Bounds on the spin states of a linear σ bridge between a t₂g² ion with an empty e_g orbital and an e_g¹ ion

The cluster has seven orbitals and five electrons, with model parameters in eV:
- ion A: orbitals xz, yz, xy and z² at ε = −8, with z² raised by 1.5; U = 8, J = 1
- ligand L: orbital z at ε = −4; U = 4
- ion B: orbitals z² and x²−y² at ε = −2, with x²−y² raised by 1; U = 8, J = 1
Each atom has Σ εᵢnᵢ + U Σ nᵢ↑nᵢ↓, plus Kanamori's (U − 5J/2)nᵢnⱼ − 2J Sᵢ·Sⱼ + J(c†ᵢ↑c†ᵢ↓cⱼ↓cⱼ↑ + h.c.) for each pair of its orbitals. The hopping −t Σσ (c†ᵢσ cⱼσ + h.c.) has t = 1 for A(z²)–L(z) and B(z²)–L(z).

E(S) is this finite model's lowest energy with total spin S, measured from −17 eV, the rounded minimum without hopping. Which spin is lowest, and how much of the Hilbert space does a proof need?

Bounds are rounded outwards (lower ones down, upper ones up, after a tiny safety margin that can shift even round values). Unless stated otherwise, differences and percentages come from the printed numbers.

Write n(s) for an atom with n electrons and spin s. The atomic multiplets used below are
- A: 2(1) at −11; 2(0) at −9; 3(3/2) at −7.5; 3(1/2) at −4.5; 4(1) at 6.303; 4(0) at 8.303
- L: 0(0) at 0; 1(1/2) at −4; 2(0) at −4
- B: 0(0) at 0; 1(1/2) at −2; 2(0) at 3.586 and 6.414

Sort the states of spin S into classes by the multiplet on each atom. If a state's parts have lengths xₖ, then ⟨H⟩ ≥ Σ fₖxₖ² − 2Σ τₖₗxₖxₗ, where fₖ is class k's atomic energy and τₖₗ, for l < k, is the norm of the hopping between two classes. So this comparison matrix's lowest eigenvalue bounds E(S) from below. H also conserves the parity of the electron count in each of {A(z²), L(z), B(z²)}, A(xz), A(yz), A(xy) and B(x²−y²), so each parity sector can have its own matrix, and E(S) is at least the least of their bounds. Numerically a lowest state lies in (odd, odd, even, odd, even) for S = 1/2 and (odd, odd, odd, even, even) for S = 3/2. There the matrix has 22 classes for S = 1/2 and 14 classes for S = 3/2, of which the table lists the main ones.

class | A L B | f | τ to earlier rows, S = 1/2 | τ to earlier rows, S = 3/2 | x² at the bound, S = 3/2 | true weight
1 | 2(1) 2(0) 1(1/2) | 0 | – | – | 0.865 | 0.880
2 | 2(0) 2(0) 1(1/2) | 2 | – | no such state | – | –
3 | 3(3/2) 1(1/2) 1(1/2) | 3.5 | 1.15 to 1 | 1.15 to 1 | 0.092 | 0.082
4 | 3(3/2) 2(0) 0(0) | 5.5 | no such state | 1.41 to 3 | 0.005 | 0.002
5 | 2(1) 1(1/2) 2(0) | 5.586 | 0.924 to 1 | 0.924 to 1 | 0.021 | 0.021
6 | 3(1/2) 1(1/2) 1(1/2) | 6.5 | 0.816 to 1, 1.41 to 2 | 0.816 to 1 | 0.012 | 0.012
7 | 2(0) 1(1/2) 2(0) | 7.586 | 0.924 to 2 | no such state | – | –
8 | 2(1) 1(1/2) 2(0) | 8.414 | 0.383 to 1 | 0.383 to 1 | 0.002 | 0.002
9 | 3(1/2) 2(0) 0(0) | 8.5 | 1.41 to 6 | no such state | – | –
10 | 3(3/2) 0(0) 2(0) | 13.086 | no such state | 1.31 to 3, 1.00 to 5 | 0.002 | 0.0008
11 | 3(3/2) 0(0) 2(0) | 15.914 | no such state | 0.541 to 3, 1.00 to 8 | 0.0002 | 0.00008
12 | 3(1/2) 0(0) 2(0) | 16.086 | 1.00 to 5, 1.31 to 6, 1.00 to 7 | no such state | – | –
13 | 4(1) 0(0) 1(1/2) | 21.303 | 1.11 to 3, 0.781 to 6 | 1.11 to 3, 0.781 to 6 | 0.0004 | 0.0003
14 | 4(0) 0(0) 1(1/2) | 23.303 | 1.35 to 6 | no such state | – | –
the rest | … | … | … | … | 0.00009 | 0.00006

With their entries unrounded, the whole matrices' lowest eigenvalues are at least −0.6074 and −0.6336. Next, keep all states below a cut in f. Alone they give an upper bound. Keeping their coupling to the rest, whose own block is replaced by floors from its comparison matrix, gives a lower bound. For S = 3/2 the cuts keep 3, 14, 52, 111 and 154 of 224 states. The last row is a verified diagonalization, and the others took 2.0 s in all.

method | E(1/2) | E(3/2)
classes by charge alone | ≥ −1.227 | ≥ −1.264
classes by multiplet | ≥ −0.608 | ≥ −0.634
classes by multiplet and parity | ≥ −0.608 | ≥ −0.634
cut at 1 eV | [−0.608, 0.001] | [−0.634, 0.001]
cut at 3 eV | [−0.608, 0.001] | [−0.634, 0.001]
cut at 6 eV | [−0.608, −0.476] | [−0.627, −0.486]
cut at 10 eV | [−0.598, −0.578] | [−0.619, −0.585]
cut at 16 eV | [−0.591, −0.578] | [−0.606, −0.597]
all states | [−0.5908, −0.5907] | [−0.6058, −0.6057]

For S = 3/2 the multiplet bound in the sector shown misses the last row's upper end by 0.0279 eV, or 4.6% of |E(3/2)|, which measures the gain from hopping. Making the true state's couplings between classes all negative accounts for 1% of the unrounded slack; that part is interference around loops of classes. The ground state is a quartet, as the same diagonalization puts the spins not shown at or above 1.91 eV, and the doublet is 14.9 to 15.1 meV higher. Given its upper bound, the rows down to the cut at 10 eV already exclude the other spin shown.

With every hopping scaled, the bound by multiplet and parity and a numerical eigenvector give these brackets.

factor | E(1/2) | E(3/2) | width/|E(3/2)|
0.25 | [−0.04063, −0.04055] | [−0.04079, −0.04063] | 0.39%
0.5 | [−0.1600, −0.1587] | [−0.1623, −0.1599] | 1.5%
1.5 | [−1.289, −1.215] | [−1.369, −1.270] | 7.8%
2 | [−2.172, −1.971] | [−2.303, −2.095] | 9.9%